The equation of state of the Hubbard model on the two-leg ladder

Spin-½ electrons move on an infinite one-dimensional lattice with sites A and B in each cell. Each cell's bonds, with the far end's cell offset in brackets, are of two types:
  α (legs): A–A(1), B–B(1), with t = 1
  β (rungs): A–B, with t = 2
Each site has three bonds.

  H = −Σ_bonds t T_ij + Σ_sites U d_i,

with T_ij = Σ_σ (c†_iσ c_jσ + h.c.), n_i = n_i↑ + n_i↓ and d_i = n_i↑ n_i↓. Here U = 6. Let e(n) be the ground-state energy per site at n electrons per site. What do bounds on it prove about the chemical potential, the charge gap at n = 1 and phase separation?

Bounds are rounded outwards (lower ones down, upper ones up), the lines' intercepts down and trial values Φ up; a tiny safety margin can shift even round values. Percentages come from the printed numbers.

Lower bounds come from Anderson's argument. In a symmetry-averaged state equivalent terms have equal means, so one cell of H − μ Σ n_i has the same mean as any cluster operator h with the same total coefficient for each type of term. That mean is at least the lowest level of h over all particle numbers. All sites are equivalent. The coefficients are optimized on the sites A0 B0 A1 B1, and then on A0 B0 A1 B1 A2 B2 A3 B3, there with T_ij and S_i·S_j allowed on further pairs (S_i the spin at i), in 4 s a point. Sites are named by position, so B1 is site B of cell 1. Upper bounds are from matrix-product states of bond dimension up to 56. The gap between the two is given relative to the energy that the upper bound gains over uncorrelated sites, filled at random so as to minimize just the on-site terms.

At n = 1, with sites numbered from 1 as listed, the coefficients on four sites, at μ = 1.085, round to
  h = −2(T_13 + T_24)/2 − 2(T_12 + T_34)/2 + 12(d_1 + d_2 + d_3 + d_4)/4 − 2.17(n_1 + n_2 + n_3 + n_4)/4.
With 0, 1, 2, … electrons the lowest levels are about 0.00, −2.54, −4.594, −4.576, −4.594, −2.66, −0.76, 3.20, 7.66. The proved minimum gives e ≥ [−4.5945 + 1.085 × 2]/2 ≥ −1.213.

The table's other lower bounds, including all those on 8 sites, come from separate certificates that are not shown. Unless stated otherwise, what follows uses the better lower bound in each row. Each certificate holds at every density, as a line of slope μ below e(n).
n | lower bound, 4 sites | lower bound, 8 sites | upper bound | uncorrelated sites | gap | the better bound's line
1/6 | −0.667 | −0.651 | −0.631 | 0 | 3.2% | −0.052 − 3.598n
1/4 | −1.001 | −0.948 | −0.898 | 0 | 5.6% | −0.065 − 3.534n
1/3 | −1.252 | −1.161 | −1.119 | 0 | 3.8% | −0.369 − 2.376n
1/2 | −1.755 | −1.470 | −1.402 | 0 | 4.9% | −0.993 − 0.954n
2/3 | −1.574 | −1.482 | −1.439 | 0 | 3.0% | −1.738 + 0.383n
3/4 | −1.484 | −1.437 | −1.385 | 0 | 3.8% | −1.974 + 0.715n
1 | −1.213 | −1.063 | −1.052 | 0 | 1.0% | −4.156 + 3.093n
7/6 | −0.394 | −0.320 | −0.295 | 1.000 | 1.9% | −5.671 + 4.586n
5/4 | 0.016 | 0.063 | 0.115 | 1.500 | 3.8% | −5.772 + 4.668n
Exactly, e(0) = 0 and e(2) = 6.

Since e is convex, its slopes on either side of n lie between those of any chords to a lower and a higher density. The best chords give:
  n = 1/6: μ ≥ (−0.651 − 0)/(1/6) ≥ −3.91 and μ ≤ (−0.898 + 0.651)/(1/12) ≤ −2.96
  n = 1/4: μ ≥ (−0.948 − 0)/0.25 ≥ −3.80 and μ ≤ (−1.119 + 0.948)/(1/12) ≤ −2.05
  n = 1/3: μ ≥ (−1.161 + 0.898)/(1/12) ≥ −3.16 and μ ≤ (−1.402 + 1.161)/(1/6) ≤ −1.44
  n = 1/2: μ ≥ (−1.470 + 1.119)/(1/6) ≥ −2.11 and μ ≤ (−1.439 + 1.470)/(1/6) ≤ 0.19
  n = 2/3: μ ≥ (−1.482 + 1.402)/(1/6) ≥ −0.48 and μ ≤ (−1.385 + 1.482)/(1/12) ≤ 1.17
  n = 3/4: μ ≥ (−1.437 + 1.439)/(1/12) ≥ 0.02 and μ ≤ (−1.052 + 1.437)/0.25 ≤ 1.54
  n = 1: μ ≥ (−1.063 + 1.385)/0.25 ≥ 1.28 and μ ≤ (−0.295 + 1.063)/(1/6) ≤ 4.61
  n = 7/6: μ ≥ (−0.320 + 1.052)/(1/6) ≥ 4.39 and μ ≤ (0.115 + 0.320)/(1/12) ≤ 5.22
  n = 5/4: μ ≥ (0.063 + 1.052)/0.25 ≥ 4.46 and μ ≤ (6 − 0.063)/0.75 ≤ 7.92
The charge gap at n = 1, the jump of the slope, is at most 4.61 − 1.28 = 3.33. Chords cannot show that it is positive.

If two densities coexist, e is linear between them. That rules out these pairs, and any that enclose them:
  0 and 1/3: mixed with weights 1/2 and 1/2, they have energy at least −0.581, but e(1/6) ≤ −0.631;
  1/6 and 1/2: mixed with weights 1/2 and 1/2, they have energy at least −1.061, but e(1/3) ≤ −1.119;
  1/3 and 2/3: mixed with weights 1/2 and 1/2, they have energy at least −1.322, but e(1/2) ≤ −1.402;
  2/3 and 1: mixed with weights 3/4 and 1/4, they have energy at least −1.378, but e(3/4) ≤ −1.385;
  3/4 and 7/6: mixed with weights 2/5 and 3/5, they have energy at least −0.767, but e(1) ≤ −1.052;
  7/6 and 2: mixed with weights 9/10 and 1/10, they have energy at least 0.312, but e(5/4) ≤ 0.115.

At a given μ the density minimizes e − μn. A line a + sn and a trial value Φ of e − μn then require a + (s − μ)n ≤ Φ.
  At μ = −2 the state with n = 1/3 reaches −0.452, so n ≥ (−0.452 + 0.065)/(−3.534 + 2) ≥ 0.25 and n ≤ (−0.452 + 0.993)/(−0.954 + 2) ≤ 0.52.
  At μ = −0.5 the state with n = 1/2 reaches −1.152, so n ≥ (−1.152 + 0.369)/(−2.376 + 0.5) ≥ 0.41 and n ≤ (−1.152 + 1.738)/(0.383 + 0.5) ≤ 0.67.
  At μ = 1.5 the state with n = 1 reaches −2.552, so n ≥ (−2.552 + 1.974)/(0.715 − 1.5) ≥ 0.73 and n ≤ (−2.552 + 4.156)/(3.093 − 1.5) ≤ 1.01.
  At μ = 3 the state with n = 1 reaches −4.052, so n ≥ (−4.052 + 1.974)/(0.715 − 3) ≥ 0.90 and n ≤ (−4.052 + 5.671)/(4.586 − 3) ≤ 1.03.